Bound states of a waveguide link with two leads

· ↑ ·
· A B
C D ·
↓ · ·

The lettered columns are 2, 2 and 3 wide, and the rows, from the top, 2 and 3 high. Each arrow continues its row or column to infinity. With hard walls, bound the eigenvalues λₙ of −∇² below the continuum.

Bounds are rounded outwards (lower ones down, upper ones up). Gaps and binding energies come from the printed numbers.

The leads are 2 wide, so the continuum's edge is π²/4 = 2.467401. Cutting off the leads and separating these pieces, with Neumann conditions on all sides that aren't entirely wall, can only lower any level that lies below the edge:

piece | size | hard on | levels/π²
A | 2×2 | left | (1/4)² + 0 = 1/16; too high: (1/4)² + (1/2)² = 5/16
B | 3×2 | right, bottom, top | too high: (1/6)² + (1/2)² = 5/18
CD | 4×3 | left, right | (1/4)² + 0 = 1/16; (1/4)² + (1/3)² = 25/144; too high: (1/2)² + 0 = 1/4

With three values below 1/4, at most three levels lie there. Hard walls around CD (4×3, with 25/144) prove at least one.

Cut each lead off. A hard wall at the cut raises the levels. A Robin wall with the coefficient κ = √(t − ε), where t is that lead's threshold, can only lower any level that lies below the energy ε. With ε at the edge, finite elements (Lehmann–Goerisch from below, Ritz from above) bracket the count:

lead kept, in widths | Robin levels ≥ | hard levels ≤ | count | time
0 | 1.310, 1.788, 2.753 | 1.541, 2.439, 3.266 | 2 | 0.5 s
1/2 | 1.416, 1.977, 2.661 | 1.443, 2.112, 3.019 | 2 | 0.7 s
3/2 | 1.428, 2.028, 2.555 | 1.430, 2.039, 2.761 | 2 | 0.3 s

Putting ε at each level gives the lower bounds below, and trial tails that decay at the rate κ give the upper ones. Binding is the edge minus the upper bound.

n | κ | lower | upper | binding/edge | gap/binding
1 | 1.018 | 1.42909 | 1.42911 | 42.1% | 0.0019%
2 | 0.6586 | 2.03344 | 2.03348 | 17.6% | 0.0092%

So exactly two levels lie below the edge. The maps give the trial probabilities in percent (uncertified), with the sign of ψ, or ± where both signs matter.

n = 1, with 2% in the leads:
 ·  6  1
44 47  ·

n = 2, with 14% in the leads:
  · +54 +16
−10  ±6   ·